Exactly solvable pieces for the SU(3) Heisenberg model on the bond-decorated hexagonal close-packed lattice, J = (3/4, 1)

SU(3) spins, each with three colours, sit on the infinite hexagonal close-packed lattice with an extra site on every bond. Its 3D cell has 14 sites (A1, A2, B1 to B6, C1 to C6), and B3(0,1,0) is B3 shifted by (0,1,0) cells. Each cell's 24 bonds form two symmetry classes:
class 1, J₁ = 3/4: A1–B3, A1–B3(0,1,0), A1–B4, A1–B4(1,1,0), A1–B6, A1–B6(−1,0,0), A2–B1, A2–B1(−1,0,0), A2–B2, A2–B2(1,1,0), A2–B5, A2–B5(0,−1,0) (making sheets)
class 2, J₂ = 1: A1–C1, A1–C2, A1–C3, A1–C4, A1–C5, A1–C6(−1,0,0), A2–C1(0,−1,1), A2–C2, A2–C3(1,0,1), A2–C4(0,−1,0), A2–C5(0,0,1), A2–C6 (making a connected net)
H = Σ J Pᵢⱼ counts each bond once, and Pᵢⱼ swaps two sites' colours. Bound the ground-state energy per site, e.

Decimal bounds are rounded outwards (lower ones down, upper ones up). Gaps and percentages come from the printed numbers.

Let pₖ be the mean of ⟨P⟩ over class k. The classes have 6/7 and 6/7 bonds per site, so e = (9/14)p₁ + (6/7)p₂. An operator inequality on a small piece, averaged over its symmetry copies, constrains p₁ and p₂ in any state. Minimizing e under such constraints gives a lower bound. A piece's sites are numbered as listed. The sum C of all swaps within a set equals Σ (column − row) over the boxes of its Young diagram, which has at most three rows, and subsets' diagrams combine by the Littlewood–Richardson rule. Diagrams are given by row lengths, in the order of the C terms.

Single bonds allow −1 ≤ p₁, p₂ ≤ 1, so e ≥ −3/2, with the optimum p = (−1, −1).

Stars.
(a) On the six-arm star {A1, C1, C2, C3, C4, C5, C6(−1,0,0)}, P₁₂+P₁₃+P₁₄+P₁₅+P₁₆+P₁₇ = C(1…7) − C(2…7) has minimum −2, at [3,3,1] [3,3] (C = 1, 3), [4,2,1] [4,2] (C = 3, 5) and [5,1,1] [5,1] (C = 7, 9), and next −1. Its six bonds of class 2 give 6p₂ ≥ −2, which the last optimum's −6 violates.
(b) On the twelve-arm star {A1, B3, B4, B6, C1, C2, C3, C4, C5, B3(0,1,0), B6(−1,0,0), C6(−1,0,0), B4(1,1,0)}, P₁₂+P₁₃+P₁₄+P₁₅+P₁₆+P₁₇+P₁₈+P₁₉+P₁,₁₀+P₁,₁₁+P₁,₁₂+P₁,₁₃ = C(1…13) − C(2…13) has minimum −2, at [6,6,1] [6,6] (C = 22, 24), [7,5,1] [7,5] (C = 24, 26), [8,4,1] [8,4] (C = 28, 30) and others, and next −1. Its six class-1 and six class-2 bonds give 6p₁ + 6p₂ ≥ −2, which the last optimum's −12 violates.
By (a) and (b), e = (1/28)(6p₂) + (3/28)(6p₁ + 6p₂) ≥ −1/14 − 3/14 = −2/7, now at p = (0, −1/3).

Trial states give upper bounds.
A group of n sites, antisymmetrized in n colours, has P = −1 inside. Between groups of n and m sites with s colours in common, ⟨P⟩ = s/(nm).
Colour {A1, C1} with 1,2, {A2, C4(0,−1,0)} with 1,3, {B1} with 2, {B2} with 2, {B3} with 3, {B4} with 3, {B5} with 2, {B6} with 3, {C2} with 2, {C3} with 2, {C5} with 2 and {C6} with 2, and repeat in every cell. Then p₁ = 0 and p₂ = (2 × (−1) + 4 × 0 + 2 × 1/4 + 4 × 1/2)/12 = 1/24, so e ≤ 1/28 < 0.0358.
Random colours have e = 1/2, and the trial state gains 13/28 on that.

Each row keeps the pieces above it, except in the last column. Gaps run from the exact fractions above to the 1/28 of the trial state, relative to that gain.
pieces added | inequalities kept for these pieces (the strongest for each left side) | e ≥ | gap | e ≥ from these and single bonds
single bonds | 4 | −1.5000 | 331% | −1.5000
stars | 7 | −0.2858 | 69% | −0.2858
Of the inequalities kept in all rows together, five aren't printed above, as no bound in the table needs them.

So −0.2858 ≤ e ≤ 0.0358. The trial state leaves slack 9/4 in (a) and 9/4 in (b). Multiplied by 1/28 and 3/28, that is 25% and 75% of the gap of 9/28. With e ≤ 1/28, the inequalities above force p₁ ≤ 0.500; −0.334 ≤ p₂ ≤ 0.792.

Varying J₁ alone also uses:
  6p₁ ≥ −2, from equal weights on the six-arm star {A1, B3, B4, B6, B3(0,1,0), B6(−1,0,0), B4(1,1,0)}
The bound is then a broken line:
J₁ | optimal p | e ≥
0 to 1 | (0, −1/3) | −2/7
1 to 2 | (−1/3, 0) | −(2/7)J₁